Frustrating spins 1/2 on a 13-site fragment of the face-centred cubic lattice

All 13 sites have spin s = 1/2. H = Σ J Sᵢ·Sⱼ over 18 bonds:
J = 2 on 4–9, 7–9, 9–11
J = 1 on 1–2, 2–3, 2–4, 5–10, 6–10, 7–10, 8–12, 11–12, 12–13
J = x on 1–4, 3–4, 5–7, 6–7, 8–11, 11–13
As x rises from 0, bound the first point x* at which the ground state's total spin changes.

Bounds are rounded outwards (lower ones down, upper ones up), and the intercepts and slopes of the states' lines are rounded up. Percentages come from the printed bounds.

Write H = A + xB. For x ≤ 0, Lieb–Mattis applies to the sublattices {1,3…8,11,13} and {2,9,10,12}, of spins 9×1/2 = 9/2 and 4×1/2 = 2, so S = 5/2. Let E be the lowest energy with S = 5/2, and F that of the other 6 sectors. Certified diagonalization (0.2 s) gives, at x = 0:
S | multiplets | energy ≥ | slope ⟨B⟩ ≤
1/2 | 429 | −5.706 | 0.469
3/2 | 572 | −5.913 | 0.929
5/2 | 429 | −6.049 | 1.271
7/2 | 208 | −4.298 | 1.252
9/2 | 65 | −2.404 | 1.227
11/2 | 12 | −0.418 | 1.208
The one sector left out has energy ≥ 3.749.

Split B into solvable pieces, with S(…) summing spins:
  S₄·S(1,3) ≥ −(1/2)×(1 + 1) = −1; likewise S₇·S(5,6) and S₁₁·S(8,13)
So B ≥ −3×1 = −3. By Weyl, F ≥ −5.913 − 3x while E's state at x = 0 gives E ≤ −6.048 + 1.271x, so x* ≥ 0.135/4.271 ≥ 0.0316.

E and F are concave, so they lie above their chords and below their states' lines ⟨A⟩ + x⟨B⟩. The spin holds while one of E's lines is under F's chords, and has changed once one of F's lines is under E's chords. A coarse scan first finds the spin changed at x = 0.5, so start there.
x = 0.5: E ≥ −5.437 with line −6.02 + 1.168x, and F ≥ −5.936 (S = 1/2) with line −5.116 − 1.638x.
  −6.048 + 1.271x minus F's chord is −0.135 at 0 and 0.5235 at 0.5, so x* ≥ 0.5×0.135/0.6585 ≥ 0.10.
  −5.116 − 1.638x minus E's chord is 0.933 at 0 and −0.498 at 0.5, so x* ≤ 0.5×0.933/1.431 ≤ 0.33.
x = 0.2: E ≥ −5.799 with line −6.045 + 1.236x, and F ≥ −5.743 (S = 3/2) with line −5.895 + 0.766x.
  [0, 0.2] is safe: at worst, at 0.2, −5.797 < −5.743.
  −6.045 + 1.236x minus F's chord is −0.0548 at 0.2 and 0.509 at 0.5, so x* ≥ 0.2 + 0.3×0.0548/0.5638 ≥ 0.229.
  −5.116 − 1.638x minus E's chord is 0.3554 at 0.2 and −0.498 at 0.5, so x* ≤ 0.2 + 0.3×0.3554/0.8534 ≤ 0.325.
x = 0.3: E ≥ −5.676 with line −6.04 + 1.216x, and F ≥ −5.671 (S = 3/2) with line −5.87 + 0.664x.
  [0.2, 0.3] is safe: at worst, at 0.3, −5.675 < −5.671.
  −6.04 + 1.216x minus F's chord is −0.0042 at 0.3 and 0.504 at 0.5, so x* ≥ 0.3 + 0.2×0.0042/0.5082 ≥ 0.3016.
  −5.87 + 0.664x minus E's chord is 0.0052 at 0.3 and −0.101 at 0.5, so x* ≤ 0.3 + 0.2×0.0052/0.1062 ≤ 0.3098.
x = 0.315: E ≥ −5.6573 with line −6.0391 + 1.2125x, and F ≥ −5.6751 (S = 1/2) with line −5.3246 − 1.1122x.
  −6.0391 + 1.2125x minus F's chord is −0.00435 at 0.3 and 0.0179375 at 0.315, so x* ≥ 0.3 + 0.015×0.00435/0.0222875 ≥ 0.3029.
  −5.3246 − 1.1122x minus E's chord is 0.01774 at 0.3 and −0.017643 at 0.315, so x* ≤ 0.3 + 0.015×0.01774/0.035383 ≤ 0.3076.
x = 0.305: E ≥ −5.6694 with line −6.0398 + 1.2146x, and F ≥ −5.6676 (S = 3/2) with line −5.8684 + 0.6586x.
  [0.3, 0.305] is safe: at worst, at 0.305, −5.669 < −5.668.
  −6.0398 + 1.2146x minus F's chord is −0.001747 at 0.305 and 0.017899 at 0.315, so x* ≥ 0.305 + 0.01×0.001747/0.019646 ≥ 0.3058.
  −5.3246 − 1.1122x minus E's chord is 0.005579 at 0.305 and −0.017643 at 0.315, so x* ≤ 0.305 + 0.01×0.005579/0.023222 ≤ 0.3075.
x = 0.308: E ≥ −5.6658 with line −6.0396 + 1.214x, and F ≥ −5.6674 (S = 1/2) with line −5.3338 − 1.0828x.
  −6.0398 + 1.2146x minus F's chord is −0.001747 at 0.305 and 0.0016968 at 0.308, so x* ≥ 0.305 + 0.003×0.001747/0.0034438 ≥ 0.3065.
  −5.3338 − 1.0828x minus E's chord is 0.005346 at 0.305 and −0.0015024 at 0.308, so x* ≤ 0.305 + 0.003×0.005346/0.0068484 ≤ 0.3074.

So 0.3065 ≤ x* ≤ 0.3074. The width is 0.29% of the lower end, and Weyl's bound reached 10% of that end. To first order in x, S = 3/2 would cross at (−5.913 + 6.049)/(1.271 − 0.929) ≈ 0.398. Classical spins start to cant near 0.333. Further diagonalization finds a ground state with S = 1/2 at x = 0.308, 0.5, 1, 1.5, 2, 3, 5 and 10.